Spectral gap of a quantum graph with twelve vertices and 18 wires

The wires are AK, BC, BF, BG, CE, CH, DL, EG, EH, FJ, GI, HJ of length 1; AB, AD, DF, FI, GJ, HI of length 3. The Hamiltonian is −d²/dx², with ψ continuous and outgoing slopes that add up to zero at each vertex, so λ₁ = 0. Bound the gap λ₂. How far does it rise when two vertices are merged?

Bounds are rounded outwards (lower ones down, upper ones up). Percentages and ratios come from the printed bounds.

Cutting AK or DL disconnects the graph, so rearrangement compares it only with an interval of the same length 30 (Nicaise): λ₂ ≥ π²/900 ≥ 0.0109.

From above, take ψ linear on each wire, with A = 10, B = −2, C = −4, D = 10, E = −5, F = −2, G = −4, H = −5, I = −5, J = −4, K = 11, L = 11.

wire | ℓ | ∫ψ′² | ∫ψ | ∫ψ²
AB | 3 | 48 | 12 | 84
AD | 3 | 0 | 30 | 300
AK | 1 | 1 | 21/2 | 331/3
BC | 1 | 4 | −3 | 28/3
BF | 1 | 0 | −2 | 4
BG | 1 | 4 | −3 | 28/3
CE | 1 | 1 | −9/2 | 61/3
CH | 1 | 1 | −9/2 | 61/3
DF | 3 | 48 | 12 | 84
DL | 1 | 1 | 21/2 | 331/3
EG | 1 | 1 | −9/2 | 61/3
EH | 1 | 0 | −5 | 25
FI | 3 | 3 | −21/2 | 39
FJ | 1 | 4 | −3 | 28/3
GI | 1 | 1 | −9/2 | 61/3
GJ | 3 | 0 | −12 | 48
HI | 3 | 0 | −15 | 75
HJ | 1 | 1 | −9/2 | 61/3
all | 30 | 118 | −1 | 3028/3

With its mean removed, λ₂ ≤ 118/(3028/3 − (−1)²/30) = 1180/10093 ≤ 0.1170.

On all such functions, ∫ψ′² − 0.114∫ψ² has the diagonal (1.401, 3.105, 2.886, 1.401, 2.886, 2.363, 3.105, 3.105, 1.401, 2.143, 0.962, 0.962) and the off-diagonals −1.019 for ℓ = 1 and −0.3903 for ℓ = 3. Of its pivots 1.40, 3.00, 2.54, 1.29, 2.48, 1.82, 2.04, 1.48, 0.135, −15.8, 0.190, 0.013, one is negative, so these functions' gap exceeds 0.114. The rest of a general ψ vanishes at the vertices, adds its energy without a cross term, and costs at least π²/9. By Cauchy–Schwarz, 1/λ₂ ≤ 1/0.114 + 9/π², so λ₂ ≥ 0.1032. Dividing the wires into equal elements, the same two arguments give:

length | nodes | lower | upper | width/upper | time
1 | 24 | 0.1091 | 0.1105 | 1.3% | 3 ms
1/2 | 54 | 0.10936 | 0.10967 | 0.28% | 4 ms
1/4 | 114 | 0.109406 | 0.109483 | 0.070% | 10 ms
1/8 | 234 | 0.109416 | 0.109436 | 0.018% | 40 ms

On a wire of length ℓ, a solution of energy k² is fixed by its end values, which allows an exact count. The number of levels below k² is Σ⌊kℓ/π⌋ plus the number of negative Gaussian pivots of the vertex matrix with diagonal Σ cot kℓ and off-diagonals −1/sin kℓ.

Here every kℓ is below π, so only the pivots count.

k | pivots, A to L | count
0.33078 | 4.22, 9.05, 7.69, 3.87, 7.50, 5.46, 6.18, 4.49, 0.374, −52.9, 0.565, 0.00014 | 1
0.33079 | 4.22, 9.05, 7.69, 3.87, 7.50, 5.46, 6.18, 4.49, 0.373, −53.0, 0.565, −5.7×10⁻⁵ | 2

The count alone gives 0.1094154 ≤ λ₂ ≤ 0.1094221, and its lower bound is 10 times the first one. The elements' best lower bound is sharper, so in all 0.109416 ≤ λ₂ ≤ 0.1094221.

Merging is one constraint, so the new gap lies between λ₂ and λ₃. The same count gives λ₃ ≤ 0.3023, and is repeated for eight of the 66 pairs, starting where the trial ψ differs most.

merged | trial ψ at its vertices | new λ₂ ≥ | new λ₂ ≤ | change of midpoint
E with K | −5, 11 | 0.18403 | 0.18404 | +68%
C with K | −4, 11 | 0.17944 | 0.17945 | +64%
A with C | 10, −4 | 0.20659 | 0.20660 | +89%
F with L | −2, 11 | 0.16645 | 0.16646 | +52%
F with H | −2, −5 | 0.11836 | 0.11837 | +8.2%
A with L | 10, 11 | 0.10954 | 0.10955 | +0.12%
G with I | −4, −5 | 0.10996 | 0.10997 | +0.50%
G with J | −4, −4 | 0.10961 | 0.10962 | +0.18%

Among these, the largest rise is 89%, for A with C.